Twelve impenetrable particles of unequal masses

Point particles of masses 3, 4, 3, 3, 3, 4, 4, 3, 6, 1, 6 and 3 keep that order in a hard box of length 1. H = −Σ(1/mᵢ)∂ᵢ², and ψ vanishes at every contact, so this is a billiard in a 12-simplex. Bound its ground energy E, in units of π².

Bounds are rounded outwards (lower ones down, upper ones up). Percentages come from the printed bounds.

Equal masses m are free fermions with E = 650/m, and adding mass lowers E, so 325/3 ≤ E ≤ 650.

Let s₀, …, s₁₂ be the gaps. Their product φ is positive, and its local energy Hφ/φ, whose minimum is a lower bound (Barta), is 2/(3s₀s₁) + 1/(2s₁s₂) + 2/(3s₂s₃) + 2/(3s₃s₄) + 2/(3s₄s₅) + 1/(2s₅s₆) + 1/(2s₆s₇) + 2/(3s₇s₈) + 1/(3s₈s₉) + 2/(s₉s₁₀) + 1/(3s₁₀s₁₁) + 2/(3s₁₁s₁₂). Apply AM–GM with the weights (5, 3, 4, 4, 4, 4, 3, 5, 2, 8, 2, 6)/50. The resulting monomial is least at s = (5, 8, 7, 8, 8, 8, 7, 8, 7, 10, 10, 8, 6)/100, so π²E ≥ 8×50³/(5⁵·6⁶·7²¹·8⁵⁶·10²⁰·12²²·15¹⁰·16⁴·18⁶)^(1/50), or E ≥ 131.5.

Dropping the kinetic energy of every (k + 1)-th particle turns it into a wall that may stand anywhere. A block between walls costs e/length², and by Hölder the blocks together cost at least (Σ∛e)³. Unequal blocks are triangles and tetrahedra, certified by finite elements. Their e and all cube roots are rounded down.

k | frozen particles | blocks' masses and e | cost
1 | 1, 3, 5, 7, 9, 11 | (4) 1/4; (3) 1/3; (4) 1/4; (3) 1/3; (1) 1; (3) 1/3 | (0.629 + 0.693 + 0.629 + 0.693 + 1 + 0.693)³ ≥ 81.57
1 | 2, 4, 6, 8, 10, 12 | (3) 1/3; (3) 1/3; (3) 1/3; (4) 1/4; (6) 1/6; (6) 1/6 | (0.693 + 0.693 + 0.693 + 0.629 + 0.550 + 0.550)³ ≥ 55.21
2 | 1, 4, 7, 10 | (4, 3) 1.450; (3, 4) 1.450; (3, 6) 1.214; (6, 3) 1.214 | (1.131 + 1.131 + 1.066 + 1.066)³ ≥ 84.83
2 | 2, 5, 8, 11 | (3) 1/3; (3, 3) 5/3; (4, 4) 5/4; (6, 1) 2.475; (3) 1/3 | (0.693 + 1.185 + 1.077 + 1.352 + 0.693)³ ≥ 125.0
2 | 3, 6, 9, 12 | (3, 4) 1.450; (3, 3) 5/3; (4, 3) 1.450; (1, 6) 2.475 | (1.131 + 1.185 + 1.131 + 1.352)³ ≥ 110.5
3 | 1, 5, 9 | (4, 3, 3) 4.237; (4, 4, 3) 3.888; (1, 6, 3) 6.416 | (1.618 + 1.572 + 1.858)³ ≥ 128.6
3 | 2, 6, 10 | (3) 1/3; (3, 3, 3) 14/3; (4, 3, 6) 3.381; (6, 3) 1.214 | (0.693 + 1.671 + 1.500 + 1.066)³ ≥ 119.8
3 | 3, 7, 11 | (3, 4) 1.450; (3, 3, 4) 4.237; (3, 6, 1) 6.416; (3) 1/3 | (1.131 + 1.618 + 1.858 + 0.693)³ ≥ 148.8
3 | 4, 8, 12 | (3, 4, 3) 4.304; (3, 4, 4) 3.888; (6, 1, 6) 4.941 | (1.626 + 1.572 + 1.703)³ ≥ 117.7

Each particle moves in k of its k + 1 rows, so E ≥ 81.57 + 55.21 ≥ 136.7, E ≥ (84.83 + 125.0 + 110.5)/2 ≥ 160.1 and E ≥ (128.6 + 119.8 + 148.8 + 117.7)/3 ≥ 171.6. From above, try Πsᵃ, with a power a for each gap.

gap | adjacent Σ1/m | a | Σ(1/m)/(2a − 1) | mean s
s₀ | 1/3 | 5/4 | 2/9 | 3.5/53 = 0.066
s₁ | 1/3 + 1/4 = 7/12 | 3/2 | 7/24 | 4/53 = 0.075
s₂ | 1/4 + 1/3 = 7/12 | 3/2 | 7/24 | 4/53 = 0.075
s₃ | 1/3 + 1/3 = 2/3 | 3/2 | 1/3 | 4/53 = 0.075
s₄ | 1/3 + 1/3 = 2/3 | 3/2 | 1/3 | 4/53 = 0.075
s₅ | 1/3 + 1/4 = 7/12 | 3/2 | 7/24 | 4/53 = 0.075
s₆ | 1/4 + 1/4 = 1/2 | 3/2 | 1/4 | 4/53 = 0.075
s₇ | 1/4 + 1/3 = 7/12 | 3/2 | 7/24 | 4/53 = 0.075
s₈ | 1/3 + 1/6 = 1/2 | 3/2 | 1/4 | 4/53 = 0.075
s₉ | 1/6 + 1 = 7/6 | 2 | 7/18 | 5/53 = 0.094
s₁₀ | 1 + 1/6 = 7/6 | 2 | 7/18 | 5/53 = 0.094
s₁₁ | 1/6 + 1/3 = 1/2 | 3/2 | 1/4 | 4/53 = 0.075
s₁₂ | 1/3 | 5/4 | 2/9 | 3.5/53 = 0.066

With Σ(2a + 1) = 53 and the fourth column's sum, Dirichlet's integral gives π²E ≤ 52×51×(137/36)/4. A polynomial factor improves on it:

degree | terms | E ≤ | excess over 171.6 | time
0 | 1 | 255.7 | 49% | 9 ms
1 | 13 | 254.3 | 48% | 10 ms
2 | 91 | 234.6 | 37% | 30 ms
3 | 455 | 229.6 | 34% | 0.5 s

So 171.6 ≤ E ≤ 229.6, where the lower bound is that of k = 3. The last trial state has the mean gaps (0.063, 0.076, 0.076, 0.080, 0.080, 0.077, 0.073, 0.076, 0.073, 0.096, 0.096, 0.072, 0.062).